A sum of squares for an Anderson impurity model on a graph of five sites and six bonds

The operator cᵢσ removes an electron of spin σ, with nᵢσ = c†ᵢσcᵢσ and nᵢ = nᵢ↑ + nᵢ↓. Summing over both spins, over all sites and over the bonds 1–2, 1–3, 2–3, 2–4, 3–4, 4–5, H = −Σ t(c†ᵢσcⱼσ + h.c.) + Σ U nᵢ↑nᵢ↓ + Σ ε nᵢ. There are N particles. Enclose the lowest eigenvalue E₀ for
  t = 3 on 1–2, 1–3 and −1 elsewhere; U = 8 on site 1 and 0 elsewhere; ε = −4 on site 1 and 0 elsewhere; N = 5

Bounds are rounded outwards (lower ones down, upper ones up). Unless stated otherwise, percentages come from the rounded numbers as printed.

The aim is to write the energy as a constant plus squares A†A, whose means cannot be negative. H is unchanged by complex conjugation, ↑ ↔ ↓ and the site permutation (2 3). Average the ground state over the group that these generate, and write ≃ between operators that then have equal means. Then H ≃ −8n₁↑ − 24c†₁↑c₂↑ + 4c†₂↑c₃↑ + 8c†₂↑c₄↑ + 4c†₄↑c₅↑ + 8n₁↑n₁↓. Take
  A₁ = 5c₁↑ − 5c₂↑ − 5c₃↑ − 2c₄↑ + 2n₁↓c₁↑
    A₁†A₁ = 25n₁↑ + 25n₂↑ + 25n₃↑ + 4n₄↑ + 24n₁↑n₁↓ − (25c†₁↑c₂↑ + 25c†₁↑c₃↑ + 10c†₁↑c₄↑ − 25c†₂↑c₃↑ − 10c†₂↑c₄↑ − 10c†₃↑c₄↑ + 10n₁↓c†₁↑c₂↑ + 10n₁↓c†₁↑c₃↑ + 4n₁↓c†₁↑c₄↑ + h.c.) ≃ 25n₁↑ + 50n₂↑ + 4n₄↑ − 100c†₁↑c₂↑ − 20c†₁↑c₄↑ + 50c†₂↑c₃↑ + 40c†₂↑c₄↑ + 24n₁↑n₁↓ − 40n₁↑c†₁↓c₂↓ − 8n₁↑c†₁↓c₄↓
  A₂ = 5c₄↑ + c₅↑ + 5n₁↓c₁↑
    A₂†A₂ = 25n₄↑ + n₅↑ + 25n₁↑n₁↓ + (5c†₄↑c₅↑ + 25n₁↓c†₁↑c₄↑ + 5n₁↓c†₁↑c₅↑ + h.c.) ≃ 25n₄↑ + n₅↑ + 10c†₄↑c₅↑ + 25n₁↑n₁↓ + 50n₁↑c†₁↓c₄↓ + 10n₁↑c†₁↓c₅↓
  A₃ = c†₄↑ − c†₅↑ − n₁↓c†₁↑
    A₃†A₃ = 2 + n₁↓ − n₄↑ − n₅↑ − n₁↑n₁↓ + (c†₄↑c₅↑ + n₁↓c†₁↑c₄↑ − n₁↓c†₁↑c₅↑ + h.c.) ≃ 2 + n₁↑ − n₄↑ − n₅↑ + 2c†₄↑c₅↑ − n₁↑n₁↓ + 2n₁↑c†₁↓c₄↓ − 2n₁↑c†₁↓c₅↓
  A₄ = 4c†₁↑ + 2c†₂↑ + 2c†₃↑ − c†₄↑ − 2n₁↓c†₁↑
    A₄†A₄ = 25 − 16n₁↑ − 12n₁↓ − 4n₂↑ − 4n₃↑ − n₄↑ + 12n₁↑n₁↓ − (8c†₁↑c₂↑ + 8c†₁↑c₃↑ − 4c†₁↑c₄↑ + 4c†₂↑c₃↑ − 2c†₂↑c₄↑ − 2c†₃↑c₄↑ − 4n₁↓c†₁↑c₂↑ − 4n₁↓c†₁↑c₃↑ + 2n₁↓c†₁↑c₄↑ + h.c.) ≃ 25 − 28n₁↑ − 8n₂↑ − n₄↑ − 32c†₁↑c₂↑ + 8c†₁↑c₄↑ − 8c†₂↑c₃↑ + 8c†₂↑c₄↑ + 12n₁↑n₁↓ + 16n₁↑c†₁↓c₂↓ − 4n₁↑c†₁↓c₄↓
  A₅ = 4n₅↑ + 3c†₅↑c₄↑ (a G condition, as squares of one-body operators are called)
    A₅†A₅ = 9n₄↑ + 16n₅↑ − 9n₄↑n₅↑ + (12c†₄↑c₅↑ + h.c.) ≃ 9n₄↑ + 16n₅↑ + 24c†₄↑c₅↑ − 9n₄↑n₅↑
  (Σn − 5) ≃ −5 + 2n₁↑ + 4n₂↑ + 2n₄↑ + 2n₅↑, whose mean is 0
Let W = 4A₁†A₁ + A₂†A₂ + 5A₃†A₃ + 10A₄†A₄ + 4A₅†A₅ − 30(Σn − 5), and compare it with the energy term by term:
operator | coefficient in W | in 30H
c†₁↑c₂↑ | 4·(−100) + 10·(−32) = −720 | −720
c†₂↑c₃↑ | 4·50 + 10·(−8) = 120 | 120
c†₂↑c₄↑ | 4·40 + 10·8 = 240 | 240
c†₄↑c₅↑ | 10 + 5·2 + 4·24 = 116 | 120
n₁↑n₁↓ | 4·24 + 25 + 5·(−1) + 10·12 = 236 | 240
n₁↑ | 4·25 + 5 + 10·(−28) − 30·2 = −235 | −240
c†₁↑c₄↑ | 4·(−20) + 10·8 = 0 | 0
n₂↑ | 4·50 + 10·(−8) − 30·4 = 0 | 0
n₁↑c†₁↓c₂↓ | 4·(−40) + 10·16 = 0 | 0
n₄↑ | 4·4 + 25 + 5·(−1) + 10·(−1) + 4·9 − 30·2 = 2 | 0
n₁↑c†₁↓c₄↓ | 4·(−8) + 50 + 5·2 + 10·(−4) = −12 | 0
n₅↑ | 1 + 5·(−1) + 4·16 − 30·2 = 0 | 0
n₁↑c†₁↓c₅↓ | 10 + 5·(−2) = 0 | 0
n₄↑n₅↑ | 4·(−9) = −36 | 0
1 | 5·2 + 10·25 − 30·(−5) = 410 | 0
So 30H ≃ W − 410 − 5n₁↑ − 2n₄↑ + 4c†₄↑c₅↑ + 4n₁↑n₁↓ + 36n₄↑n₅↑ + 12n₁↑c†₁↓c₄↓. As ⟨W⟩ ≥ 0 and products of n's have means in [0, 1] and the other terms in [−½, ½], E₀ ≥ (−410 − 5 − 2 − 2 − 6)/30 = −85/6 ≥ −14.1667.

For an upper bound, take the product (unnormalized; a ket lists its sites' occupations 0, ↑, ↓ or 2, and its own creation operators stand in the order of those sites, ↑ before ↓):
  3|220⟩ − 3|2↑↓⟩ + 3|2↓↑⟩ + 3|202⟩ + 5|↑2↓⟩ + 5|↑↓2⟩ − 5|↓2↑⟩ − 5|↓↑2⟩ + 5|022⟩ on sites 1, 2 and 3, with ⟨c†₁↑c₂↑⟩ = ⟨c†₁↓c₂↓⟩ = ⟨c†₁↑c₃↑⟩ = ⟨c†₁↓c₃↓⟩ = 55/161, ⟨c†₂↑c₃↑⟩ = ⟨c†₂↓c₃↓⟩ = −43/161, ⟨n₁↑n₁↓⟩ = 36/161, ⟨n₁↑⟩ = ⟨n₁↓⟩ = 86/161
  |↑0⟩ − |0↑⟩ on sites 4 and 5, with ⟨c†₄↑c₅↑⟩ = −1/2, ⟨c†₄↓c₅↓⟩ = 0
The blocks are created one after another. Between two of them, hopping has mean 0, and densities are independent. This gives −24·(55/161) + 4·(−43/161) + 2·(−1/2) = −1653/161 from the hopping, 8·(36/161) = 288/161 from the interaction and −8·(86/161) = −688/161 from the site terms. So ⟨H⟩ = −2053/161 ≤ −12.7515.

Hence −14.1667 ≤ E₀ ≤ −12.7515, a gap of 14% of the energy that the trial state gains by hopping (10.267). Numerically (uncertified) E₀ ≈ −13.2342, so the lower bound has 66% of the slack. Of the unrounded lower bound's slack in the ground state, in shares rounded to add up, the squares in turn hold 2%, 25%, 21%, 4%, 8%, and the leftover terms 40%.